Density-matrix bounds for H₃SiBH as Si–B–H1 bends, (5e, 6o)

The model geometry is Cs, with these bond lengths in Å: B–Si 1.98; B–H1 1.20; Si–H2, Si–H4 1.49; Si–H3 1.50. Angles: H3–Si–B 118°, H2–Si–B 108°, H1–B–Si 143°. Dihedrals: H2–Si–B–H1 122°, H3–Si–B–H1 0°. From there the angle Si–B–H1 is set to θ = 90°, 105°, 120°, 135°, 150°, 165° and 180°, the two arms turning rigidly. At each point H is the Coulomb Hamiltonian of 5 electrons in the 6 natural orbitals of a ²A′ CASSCF/def2-SVP solution, with 9 inner orbitals (7 a′, 2 a″) kept full. This finite model is defined by its integrals in double precision, and its lower bounds say nothing about the continuum.

Orbitals at 150° (Cs labels; main atomic weights):
1 (a′): σ(B–H1); H1 1s 48%, B 2p 29%
2 (a′): σ(B–Si); Si 3p 34%, B 2s 29%, B 2p 27%
3 (a′): on B; B 2p 86%, B 2s 8%
4 (a′): σ*(B–H1); H1 1s 40%, B 2s 35%
5 (a″): mixed; B 2p 61%, H2/H4 1s 8%, non-valence 25%
6 (a′): σ*(B–Si); B 2p 36%, Si 3p 25%, Si 3s 17%

E(θ) is H's lowest doublet eigenvalue, in millihartree (mEh) from −315.733 hartree. The correlation energy will mean its depth below Φ, the high-spin determinant of these orbitals with most weight in that state. How do the lower bounds hold up along this path, and what do they prove about its shape?

Energy bounds are rounded outwards (lower ones down, upper ones up). The gaps and percentages that follow come from the printed numbers.

⟨H⟩ is linear in the one- and two-electron density matrices (the moments), so its minimum under conditions that every state obeys is a lower bound, here certified in interval arithmetic. The minimizing moments are called the optimum. With annihilators a, occupations n = a†a and their total N, ⟨B†B⟩ ≥ 0 for any linear combination B of monomials aa (D), a†a† (Q) or a†a (G). For aaa (T1) or a†aa (T2), the three-electron terms cancel in ⟨B†B + BB†⟩ ≥ 0. With S_z = S = 1/2, the sum rules are ⟨X(N↑ − 3)⟩ = ⟨X(N↓ − 2)⟩ = ⟨XS₊⟩ = 0 for X = 1 or a†a.

Full CI gives the trial state Ψ (²A′), which is numerically exact, so the gaps below are the lower bounds' own slack.
θ | natural occupations | weight of Φ | correlation energy | E ≤
90° | 1.98 1.96 1.00 0.02 0.02 0.01 | 0.97 | 36.3 | −4.378
105° | 1.98 1.97 1.00 0.02 0.02 0.01 | 0.97 | 34.9 | −21.439
120° | 1.98 1.97 1.00 0.02 0.02 0.01 | 0.97 | 34.1 | −30.912
135° | 1.98 1.97 1.00 0.02 0.02 0.01 | 0.97 | 34.0 | −34.535
150° | 1.98 1.97 1.00 0.02 0.02 0.01 | 0.97 | 34.6 | −34.198
165° | 1.98 1.97 1.00 0.02 0.02 0.01 | 0.97 | 35.7 | −32.121
180° | 1.98 1.97 1.00 0.02 0.02 0.01 | 0.97 | 36.6 | −30.606

Lower bounds, with each gap as a share of the correlation energy:
θ | DQ | DQG | DQG+T1 | DQG+T1+T2
90° | −49.3 (124%) | −7.11 (7.5%) | −5.172 (2.2%) | −4.393 (0.041%)
105° | −60.6 (112%) | −23.94 (7.2%) | −22.091 (1.9%) | −21.451 (0.034%)
120° | −67.4 (107%) | −33.41 (7.3%) | −31.476 (1.7%) | −30.922 (0.029%)
135° | −70.3 (105%) | −37.07 (7.5%) | −35.035 (1.5%) | −34.544 (0.026%)
150° | −70.2 (104%) | −36.69 (7.2%) | −34.668 (1.4%) | −34.206 (0.023%)
165° | −68.7 (102%) | −34.52 (6.7%) | −32.590 (1.3%) | −32.128 (0.020%)
180° | −67.4 (101%) | −32.94 (6.4%) | −31.076 (1.3%) | −30.612 (0.016%)
mean seconds | 0.2 | 0.4 | 0.6 | 3.6

Next is the DQG optimum, uncertified. An eigenvalue is the least value of a condition's mean square over B with coefficients of norm 1 (– if above −10⁻⁵).
θ | DQG gap | largest difference from Ψ's occupations | T1 eigenvalue | T2 eigenvalue | gap closed by T1
90° | 2.732 | 0.0049 | −0.0032 | −0.0061 | 71%
105° | 2.501 | 0.0039 | −0.0033 | −0.0055 | 74%
120° | 2.498 | 0.0032 | −0.0034 | −0.0052 | 77%
135° | 2.535 | 0.0028 | −0.0035 | −0.0055 | 80%
150° | 2.492 | 0.0031 | −0.0038 | −0.0065 | 81%
165° | 2.399 | 0.0037 | −0.0051 | −0.0092 | 80%
180° | 2.334 | 0.0043 | −0.0071 | −0.012 | 80%

At 90°, where the DQG gap is largest in mEh, Ψ has the leading weights |221000⟩ 0.971, |201020⟩ 0.0071, |021200⟩ 0.0030 (digits are occupations of that point's natural orbitals, in order). The DQG optimum violates T1, for example on orbitals 1 [σ(B–H1)], 4 [σ*(B–H1)], 5 [mixed] and 6 [σ*(B–Si, B–H1)]. Take B₁ = a₆↑a₅↓a₁↑ and B₂ = a₅↓a₄↑a₁↑ (braces are anticommutators).
rounded mean of | Ψ | DQG
{B₁†, B₁} = n₁↑n₅↓n₆↑ + (1−n₁↑)(1−n₅↓)(1−n₆↑) = 1 − n₁↑ − n₅↓ − n₆↑ + n₁↑n₅↓ + n₁↑n₆↑ + n₅↓n₆↑ | 0.0058 | 0.0033
{B₂†, B₂} = n₁↑n₄↑n₅↓ + (1−n₁↑)(1−n₄↑)(1−n₅↓) | 0.0023 | 0.0016
{B₁†, B₂} = −[n₁↑n₅↓ − (1−n₁↑)(1−n₅↓)]a†₆↑a₄↑ = (1 − n₁↑ − n₅↓)a†₆↑a₄↑ | 0.0033 | 0.0032
In the last column the cross term's size exceeds the Cauchy–Schwarz limit √(0.0033×0.0016) = 0.0023. For B = B₁ − B₂, ⟨B†B + BB†⟩ = 0.0033 + 0.0016 − 2×0.0032 = −0.0015, against 0.0015 in Ψ. Alone, this 2×2 block gives E ≥ −7.07, closing 1.5% of the gap.

That optimum also violates T2, for example on orbitals 1 [σ(B–H1)] and 2 [σ(B–Si)]. Take B₁ = a†₂↓a₂↑a₁↑ and B₂ = a†₁↓a₂↑a₁↑.
rounded mean of | Ψ | DQG
{B₁†, B₁} = n₁↑n₂↑(1−n₂↓) + (1−n₁↑)(1−n₂↑)n₂↓ = n₂↓ + n₁↑n₂↑ − n₁↑n₂↓ − n₂↑n₂↓ | 0.0014 | 0.0036
{B₂†, B₂} = n₁↑(1−n₁↓)n₂↑ + (1−n₁↑)n₁↓(1−n₂↑) | 0.0013 | 0.0000
{B₁†, B₂} = −[n₁↑n₂↑ − (1−n₁↑)(1−n₂↑)]a†₁↓a₂↓ = (1 − n₁↑ − n₂↑)a†₁↓a₂↓ | −0.0005 | −0.0022
In the last column B₂ has a mean square of about zero, which by Cauchy–Schwarz leaves no room for such a cross term. For B = B₁ + 2B₂, ⟨B†B + BB†⟩ = 0.0036 + 4×0.0000 − 4×0.0022 = −0.0052, against 0.0046 in Ψ. Alone, this 2×2 block gives E ≥ −7.09, closing 0.7% of the gap.

At 150°, Ψ has the leading weights |221000⟩ 0.973, |201020⟩ 0.0087, |021200⟩ 0.0060. The DQG optimum violates T1, for example on orbitals 2 [σ(B–Si)], 4 [σ*(B–H1)], 5 [mixed] and 6 [σ*(B–Si)]. Take B₁ = a₅↓a₄↑a₂↑ and B₂ = a₆↑a₅↓a₂↑.
rounded mean of | Ψ | DQG
{B₁†, B₁} = n₂↑n₄↑n₅↓ + (1−n₂↑)(1−n₄↑)(1−n₅↓) = 1 − n₂↑ − n₄↑ − n₅↓ + n₂↑n₄↑ + n₂↑n₅↓ + n₄↑n₅↓ | 0.0047 | 0.0034
{B₂†, B₂} = n₂↑n₅↓n₆↑ + (1−n₂↑)(1−n₅↓)(1−n₆↑) | 0.0016 | 0.0006
{B₁†, B₂} = −[n₂↑n₅↓ − (1−n₂↑)(1−n₅↓)]a†₄↑a₆↑ = (1 − n₂↑ − n₅↓)a†₄↑a₆↑ | −0.0023 | −0.0022
In the last column the cross term's size exceeds the Cauchy–Schwarz limit √(0.0034×0.0006) = 0.0014. For B = B₁ + 2B₂, ⟨B†B + BB†⟩ = 0.0034 + 4×0.0006 − 4×0.0022 = −0.0030, against 0.0019 in Ψ. Alone, this 2×2 block gives E ≥ −36.66, closing 1.2% of the gap.

That optimum also violates T2, for example on orbitals 3 [on B] and 5 [mixed]. For B = a†₅↓a₅↑a₃↑, {B†, B} = n₃↑n₅↑(1−n₅↓) + (1−n₃↑)(1−n₅↑)n₅↓ = n₅↓ + n₃↑n₅↑ − n₃↑n₅↓ − n₅↑n₅↓ has the rounded mean 0.0000 in Ψ, but −0.0006 in that optimum. Alone, this inequality gains next to nothing.

At 180°, Ψ has the leading weights |221000⟩ 0.969, |201020⟩ 0.0089, |021200⟩ 0.0053. The DQG optimum violates T1, for example on orbitals 2 [σ(B–Si)], 3 [B 2p], 4 [σ*(B–Si, B–H1)] and 5 [mixed]. Take B₁ = a₅↑a₄↑a₃↓ and B₂ = a₅↑a₃↑a₂↓.
rounded mean of | Ψ | DQG
{B₁†, B₁} = n₃↓n₄↑n₅↑ + (1−n₃↓)(1−n₄↑)(1−n₅↑) = 1 − n₃↓ − n₄↑ − n₅↑ + n₃↓n₄↑ + n₃↓n₅↑ + n₄↑n₅↑ | 0.9757 | 0.9854
{B₂†, B₂} = n₂↓n₃↑n₅↑ + (1−n₂↓)(1−n₃↑)(1−n₅↑) | 0.0035 | 0.0008
{B₁†, B₂} = [n₅↑ + (1−n₅↑)]a†₃↓a†₄↑a₃↑a₂↓ = a†₃↓a†₄↑a₃↑a₂↓ | −0.0508 | −0.0615
In the last column the cross term's size exceeds the Cauchy–Schwarz limit √(0.9854×0.0008) = 0.0281. For B = B₁ + 11B₂, ⟨B†B + BB†⟩ = 0.9854 + 121×0.0008 − 22×0.0615 = −0.2708, against 0.2816 in Ψ. Alone, this 2×2 block gives E ≥ −32.81, closing 5.6% of the gap.

One point's lower bound and another's upper bound enclose E(180°) − E(135°), which the trial energies put at 3.929.
conditions | at least | at most | width over that
DQG | −32.94 − (−34.535) = 1.595 | −30.606 − (−37.07) = 6.464 | 124%
DQG+T1 | −31.076 − (−34.535) = 3.459 | −30.606 − (−35.035) = 4.429 | 25%
DQG+T1+T2 | −30.612 − (−34.535) = 3.923 | −30.606 − (−34.544) = 3.938 | 0.38%
DQG+T1+T2 proves that 135° is the lowest of these points in this orbital space, whereas DQG+T1 cannot rule out 150°.